Cutting planes from counting electrons and coupling spins: 7 electrons in 6 orbitals of the radical cation of thioformaldehyde with its C–S bond stretched to 2.65 Å

CH₂S⁺, the radical cation of thioformaldehyde (SMILES C=S), with its C–S bond stretched from 1.58 to 2.65 Å. It lies in the yz plane. We keep 7 electrons in 6 atom-centred combinations of ROHF/cc-pVDZ orbitals of the doublet, and freeze the other 16. They are 1 = s(S), 2 = sp(C→S), 3 = p(S→C), 4 = px(S), 5 = py(S), 6 = px(C).

H = Σ h_pq E_pq + ½ Σ (pq|rs)(E_pq E_rs − δ_qr E_ps), where E_pq = a_p†a_q + b_p†b_q, and a and b annihilate up and down electrons. Our bounds are for this finite model, defined by these rounded integrals, with h_pq = h_qp, (pq|rs) = (qp|rs) = (rs|pq) and all others zero. All energies are in millihartree.
h11 = −3523, h22 = −2455, h33 = −2996, h44 = −2970, h55 = −2990, h66 = −2012, h12 = −31, h13 = −128, h23 = −94, h46 = −9
(11|11) = 540, (11|22) = 230, (11|33) = 475, (11|44) = 491, (11|55) = 496, (11|66) = 188, (22|22) = 687, (22|33) = 272, (22|44) = 227, (22|55) = 228, (22|66) = 554, (33|33) = 472, (33|44) = 426, (33|55) = 430, (33|66) = 222, (44|44) = 490, (44|55) = 440, (44|66) = 189, (55|55) = 500, (55|66) = 188, (66|66) = 611
(12|12) = 1, (13|13) = 99, (14|14) = 109, (15|15) = 110, (23|23) = 6, (24|24) = 1, (25|25) = 1, (26|26) = 67, (34|34) = 27, (35|35) = 27, (36|36) = 2, (45|45) = 28
(11|13) = −11, (11|23) = −9, (11|46) = −3, (22|12) = −10, (22|13) = 50, (22|23) = 4, (22|46) = −1, (33|12) = 2, (33|13) = 20, (33|23) = −2, (33|46) = −1, (44|12) = −2, (44|13) = 6, (44|23) = −6, (44|46) = −3, (55|12) = −2, (55|13) = 6, (55|23) = −6, (55|46) = −2, (66|12) = −10, (66|13) = 35, (66|23) = −2, (66|46) = −4
(12|13) = −6, (12|23) = 1, (13|23) = 12, (13|46) = 2, (14|16) = −2, (14|24) = −2, (14|26) = 6, (14|34) = 6, (14|36) = 3, (15|25) = −2, (15|35) = 6, (16|26) = −2, (23|46) = 1, (24|26) = 2, (24|34) = −1, (25|35) = −1, (26|34) = 4, (26|36) = 6, (34|36) = 1

How far can a lower bound on the energy E of the lowest doublet be raised by linear inequalities that can be derived by hand, with no new matrix conditions? The variational 2-RDM (two-electron reduced density matrix) lower bound, or bootstrap, is a semidefinite program. Its unknowns are the one- and two-body moments (expectation values), and it minimizes ⟨H⟩ under conditions that the true state meets. The moments that it finds, the minimizer, need not be those of any state. They can be taken real, and averaged over spin rotations and the changes of orbitals' signs that leave H unchanged. For an open shell, averaging over rotations makes the program smaller but the bound weaker. We start with the sum rules ⟨N⟩ = 7, ⟨E_pq N⟩ = 7⟨E_pq⟩ and ⟨S²⟩ = ¾, and with ⟨O†O⟩ ≥ 0 for every O that removes two electrons (the P condition), adds two (Q) or moves one (G). At each step we try several further conditions, and keep the cheapest that gains at least nine tenths as much as the best.

For orbital 1, say, n1 = E11, m1 = 2 − n1, q1 = n1 − 1, S1 is its spin, and z1, s1 and d1 project on zero, single and double occupation. A configuration lists the number of electrons in each orbital. The upper bound comes from a truncated configuration-interaction (CI) trial state, here CI in the configurations 211210, 220210, 211111, 202111, 202210, 220111, 200212, 222010, 022210, 112210, 121111 and 202012, at −13619.633. Its main configurations, with their weights rounded down, are 211210 42.5%, 220210 33.5%, 211111 15.2%, 202111 4.2%, 202210 1.9%, 220111 1.1%. We build several such states with the help of full CI, which is affordable here, and pick one with a small error. Full CI also guides the search, by showing how much is left to gain. Numbers are computed in floating point unless they are called proved. Proved bounds are rounded outwards. Unproved energies and gains can be off by 1 in their last digit, as we round them so that they add up. Working uses the printed numbers, an expectation value given without working uses the unrounded moments, and a 0 may be a small number rounded.

Step 1. P, Q and G give −13640.310, which leaves a gap of 20.677. We show a few of the moments, rounded, in units of 10⁻³. We mostly pick ones that differ a lot from the trial state's, or that a test below depends on.
moment | meaning | trial state | minimizer
m4 | holes in px(S) | 213 | 401
q3 | excess electrons in p(S→C) | −283 | −166
q2n6 | excess electrons in sp(C→S) times electrons in px(C) | −41 | −87
S3·S5 | spin correlation of p(S→C) and py(S) | 61 | 149
S4·S6 | spin correlation of px(S) and px(C) | −130 | −169
S5·S6 | spin correlation of py(S) and px(C) | −59 | −129
E21 | an electron from s(S) to sp(C→S) | 4 | 25
Against the trial state, the minimizer changes the terms of H that move no electrons by −35.79. Among the others, it saves most on moving an electron from s(S) to sp(C→S) (−2.91), then a pair from sp(C→S) to px(C) (−2.70).

To find the numbered tests, we scan thousands of simple inequalities at the minimizer, and pick a few that it breaks, favouring short ones with a large estimated gain.

(1) The spin of px(C) can't pair fully with px(S) and py(S) at once. They have spin j ≤ 1, and its product with a spin ½ is at least −(j + 1)/2. So S6·(S4 + S5) ≥ −s6.
⟨s6 + S4·S6 + S5·S6⟩ = 263 + (−169) + (−129) = −35, which is impossible. The trial state gives 18.6. Mixing in 35/53.6 ≈ 65% of the trial state would repair it, so alone it can close at most that much of the gap.

(2) An odd number of electrons in sp(C→S), p(S→C) and px(C) leaves a net spin. With Y = q2 + q3 + n6 − 1 and T = S2 + S3 + S6, Y + 2Tz is odd, so its square is at least 1, and averaging over rotations gives 3Y² + 4T² ≥ 3.
⟨Y²⟩ = ⟨3 − 2 q2 − 2 q3 − n6 − s2 − s3 + 2 d6 + 2 q2q3 + 2 q2n6 + 2 q3n6⟩ = 3000 − 2(250) − 2(−166) − 289 − 632 − 672 + 2(13) + 2(−296) + 2(−87) + 2(41) = 581
⟨T²⟩ = ⟨¾ s2 + ¾ s3 + ¾ s6 + 2 S2·S3 + 2 S2·S6 + 2 S3·S6⟩ = ¾(632) + ¾(672) + ¾(263) + 2(−464) + 2(41) + 2(−76) ≈ 177
⟨3Y² + 4T² − 3⟩ = 3(581) + 4(177) − 3000 = −549, which is impossible. The trial state gives 74.

(3) X = q2 + n6, the electrons in sp(C→S) and px(C) less 1, takes integer values, so X² ≥ X.
⟨X⟩ = ⟨q2 + n6⟩ = 250 + 289 = 539
⟨X²⟩ = ⟨1 + n6 − s2 + 2 d6 + 2 q2n6⟩ = 1000 + 289 − 632 + 2(13) + 2(−87) = 509
⟨½X(X − 1)⟩ = ½(509) − ½(539) = −15, which is impossible. The trial state gives 31. So alone it can close at most 15/46 ≈ 33% of the gap.

A triangle inequality says that the probabilities of an occupation pattern on three spin orbitals and of its opposite have a nonnegative sum.
A condition's cost is its number of Lagrange multipliers: one for an equation or inequality, and r(r + 1)/2 for each spin block with r rows, which makes 2034 for P, Q and G. Its gain is the rise in the bound when we add it and solve again.
condition | cost | gain
(1) alone | 1 | 0.363
(2) alone | 1 | 1.377
(3) alone | 1 | 0.649
(1), (2) and (3) | 3 | 2.174
(3) for every choice of orbitals | 15 | 0.649
(2) for every choice of orbitals | 20 | 1.377
(1) for every choice of orbitals | 60 | 0.373
all triangle inequalities | 440 | 1.593
We keep (1), (2) and (3), and the gap falls to 18.503.

Step 2.
moment | meaning | trial state | minimizer
m4q5 | holes in px(S) times excess electrons in py(S) | 0 | 46
S2·S3 | spin correlation of sp(C→S) and p(S→C) | −416 | −461
S2·S5 | spin correlation of sp(C→S) and py(S) | −72 | −157
S3·S5 | spin correlation of p(S→C) and py(S) | 61 | 142
E21 | an electron from s(S) to sp(C→S) | 4 | 25

(4) While sp(C→S) holds one electron, the other orbitals have spin 0 or 1, to make ½ in all. Then S2·S = ½(S² + S2² − (S − S2)²) is ¾ or −¼. So S2·S ≥ −¼ s2.
⟨S2·S⟩ = ⟨¾ s2 + S1·S2 + S2·S3 + S2·S4 + S2·S5 + S2·S6⟩ = ¾(628) + (−1) + (−461) + (−81) + (−157) + 44 = −185
⟨¼ s2 + S2·S⟩ = ¼(628) + (−185) = −28, which is impossible. The trial state gives 84. So alone it can close at most 28/112 ≈ 25% of the gap.

(5) W = 8 S2·S3 + 3 S2·S5 vanishes unless sp(C→S) has an unpaired electron. If only orbital 3 has one too, W ≥ −6, and if only 5 has, W ≥ −9/4. If both have, W is 11/4 in the quartet and −25/4 or ¾ in the doublets. So W ≥ −(25/4) s2.
⟨(25/4) s2 + 8 S2·S3 + 3 S2·S5⟩ = (25/4)(628) + 8(−461) + 3(−157) = −234, which is impossible. The trial state gives 80. So alone it can close at most 234/314 ≈ 75% of the gap.

(6) X = m4 − q5, or 3 less the electrons in px(S) and py(S), takes integer values, so X² ≥ X.
⟨X⟩ = ⟨m4 − q5⟩ = 362 − 28 = 334
⟨X²⟩ = ⟨1 + m4 + 2 z4 − s5 − 2 m4q5⟩ = 1000 + 362 + 2(7) − 970 − 2(46) = 314
⟨½X(X − 1)⟩ = ½(314) − ½(334) = −10, which is impossible. The trial state gives 2.8. So alone it can close at most 10/12.8 ≈ 78% of the gap.

condition | cost | gain
(4) alone | 1 | 0.135
(5) alone | 1 | 0.631
(6) alone | 1 | 0.061
(4), (5) and (6) | 3 | 0.633
(4) for every choice of orbitals | 6 | 0.135
(6) for every choice of orbitals | 15 | 0.061
(5) for every choice of orbitals | 120 | 0.631
all triangle inequalities | 440 | 0.150
The last addition has cut the gain of all triangle inequalities from 1.593 to 0.150. We keep (5) alone, and the gap falls to 17.872.

Step 3.
moment | meaning | trial state | minimizer
m4 | holes in px(S) | 213 | 396
m4n6 | holes in px(S) times electrons in px(C) | 209 | 365
S3·S5 | spin correlation of p(S→C) and py(S) | 61 | 141
S5·S6 | spin correlation of py(S) and px(C) | −59 | −117
E21 | an electron from s(S) to sp(C→S) | 4 | 26

(7) W = 3 S2·S3 − 5 S3·S5 vanishes unless p(S→C) has an unpaired electron. If only orbital 2 has one too, W ≥ −9/4, and if only 5 has, W ≥ −5/4. If both have, W is −½ in the quartet and −3 or 4 in the doublets. So W ≥ −3 s3.
⟨3 s3 + 3 S2·S3 − 5 S3·S5⟩ = 3(651) + 3(−448) − 5(141) = −96, which is impossible. The trial state gives 182. So alone it can close at most 96/278 ≈ 35% of the gap.

(8) An odd number of electrons in s(S) and px(C) leaves a net spin. With Y = m1 + 2 m4 − n6 − 1 and T = S1 + S6, Y + 2Tz is odd, so 3Y² + 4T² ≥ 3.
⟨Y²⟩ = ⟨1 − m1 + 3 n6 + 2 z1 + 8 z4 + 2 d6 + 4 m1m4 − 2 m1n6 − 4 m4n6⟩ = 1000 − 7 + 3(314) + 2(3) + 8(10) + 2(8) + 4(4) − 2(4) − 4(365) = 585
⟨T²⟩ = ⟨¾ s1 + ¾ s6 + 2 S1·S6⟩ = ¾(2) + ¾(299) + 2(−1) ≈ 224
⟨3Y² + 4T² − 3⟩ = 3(585) + 4(224) − 3000 = −349, which is impossible. The trial state gives 181. So alone it can close at most 349/530 ≈ 66% of the gap.

(9) While px(C) holds one electron, the other orbitals have spin 0 or 1, to make ½ in all. Then S6·S = ½(S² + S6² − (S − S6)²) is ¾ or −¼. So S6·S ≥ −¼ s6.
⟨S6·S⟩ = ⟨¾ s6 + S1·S6 + S2·S6 + S3·S6 + S4·S6 + S5·S6⟩ = ¾(299) + (−1) + 49 + (−59) + (−182) + (−117) ≈ −86
⟨¼ s6 + S6·S⟩ = ¼(299) + (−86) = −11.25, which is impossible. The trial state gives 9.8. So alone it can close at most 11.25/21.05 ≈ 53% of the gap.

condition | cost | gain
(7) alone | 1 | 0.152
(8) alone | 1 | 0.142
(9) alone | 1 | 0.235
(9) for every choice of orbitals | 6 | 0.235
(4) for every choice of orbitals | 6 | 0.235
(8) for every choice of orbitals | 60 | 0.142
(7) for every choice of orbitals | 120 | 0.152
all triangle inequalities | 440 | 0.214
We keep (9) alone, and the gap falls to 17.637.

Step 4.
moment | meaning | trial state | minimizer
m4 | holes in px(S) | 213 | 416
m4n6 | holes in px(S) times electrons in px(C) | 209 | 363
S2·S4 | spin correlation of sp(C→S) and px(S) | −35 | −111
S3·S5 | spin correlation of p(S→C) and py(S) | 61 | 133
E21 | an electron from s(S) to sp(C→S) | 4 | 25
Against the trial state, the minimizer changes the terms of H that move no electrons by −24.93. Among the others, it saves most on moving an electron from s(S) to sp(C→S) (−2.79), then an electron from px(S) to px(C) (−2.27), then a pair from p(S→C) to py(S) (−1.04).

(10) X = m4 − n6, or 2 less the electrons in px(S) and px(C), takes integer values, so X² ≥ X.
⟨X⟩ = ⟨m4 − n6⟩ = 416 − 305 = 111
⟨X²⟩ = ⟨m4 + n6 + 2 z4 + 2 d6 − 2 m4n6⟩ = 416 + 305 + 2(13) + 2(8) − 2(363) = 37
⟨½X(X − 1)⟩ = ½(37) − ½(111) = −37, which is impossible. The trial state gives 17.2. So alone it can close at most 37/54.2 ≈ 68% of the gap.

(11) W = 5 S2·S3 − 3 S3·S5 vanishes unless p(S→C) has an unpaired electron. If only orbital 2 has one too, W ≥ −15/4, and if only 5 has, W ≥ −¾. If both have, W is ½ in the quartet and −4 or 3 in the doublets. So W ≥ −4 s3.
⟨4 s3 + 5 S2·S3 − 3 S3·S5⟩ = 4(645) + 5(−450) − 3(133) = −69, which is impossible. The trial state gives 51. So alone it can close at most 69/120 ≈ 58% of the gap.

(12) An odd number of electrons in sp(C→S), p(S→C) and px(S) leaves a net spin. With Y = q2 + q3 + m4 − 1 and T = S2 + S3 + S4, Y + 2Tz is odd, so 3Y² + 4T² ≥ 3.
⟨Y²⟩ = ⟨3 − 2 q2 − 2 q3 − m4 − s2 − s3 + 2 z4 + 2 q2q3 + 2 q2m4 + 2 q3m4⟩ = 3000 − 2(236) − 2(−186) − 416 − 635 − 645 + 2(13) + 2(−340) + 2(−50) + 2(47) = 544
⟨T²⟩ = ⟨¾ s2 + ¾ s3 + ¾ s4 + 2 S2·S3 + 2 S2·S4 + 2 S3·S4⟩ = ¾(635) + ¾(645) + ¾(390) + 2(−450) + 2(−111) + 2(52) = 234.5
⟨3Y² + 4T² − 3⟩ = 3(544) + 4(234.5) − 3000 = −430, which is impossible. The trial state gives 262. So alone it can close at most 430/692 ≈ 62% of the gap.

condition | cost | gain
(10) alone | 1 | 0.221
(11) alone | 1 | 0.059
(12) alone | 1 | 0.306
(4) for every choice of orbitals | 6 | 0.000
(10) for every choice of orbitals | 15 | 0.221
(12) for every choice of orbitals | 60 | 0.306
(11) for every choice of orbitals | 120 | 0.059
all triangle inequalities | 440 | 0.306
We keep (12) alone, and the gap falls to 17.331.

One more scan finds no promising inequality that differs much from the earlier tests, so we stop.

Erdahl's T1 condition is ⟨O†O + OO†⟩ ≥ 0 for any sum O of products of three annihilators. The three-body terms cancel. T2 is like T1, but for products of a creator followed by two annihilators. T2′ extends T2 by letting each of its two squares add its own single annihilators, on any of the same orbitals, to O.
These four additions cost 6, and close 16% of the gap. Leaving out each addition in turn would lose 0.691, 1.065, 0.328 and 0.306. For comparison, P, Q and G would leave 11.799 with all of T1 at a cost of 2695, or 5.683 with all of T2′ at a cost of 30201. On top of all of T2′, our inequalities would still gain 0.077, so it doesn't imply them all.

For the member of the multiplet with Sz = S, which S₊ annihilates, instead of the average over rotations, P, Q and G alone would cost 5772 and leave an energy gap of 13.889.

For the conditions that we kept, the Lagrange multipliers write H as a constant plus terms with nonnegative expectation values (a sum-of-squares certificate, too long to print). Rounding them and the trial state, checking in exact arithmetic and rounding the result outwards proves −13636.964 ≤ E ≤ −13619.633.
Evaluating the certificate in the trial state shows where the remaining gap is, rounded so as to add up: 2.005 in P, 1.602 in Q, 10.131 in G, 2.255 in (1), (2) and (3), 0.689 in (5), 0.335 in (9) and 0.314 in (12). Full CI gives −13620.571, so 0.938 of the gap is the trial state's own error.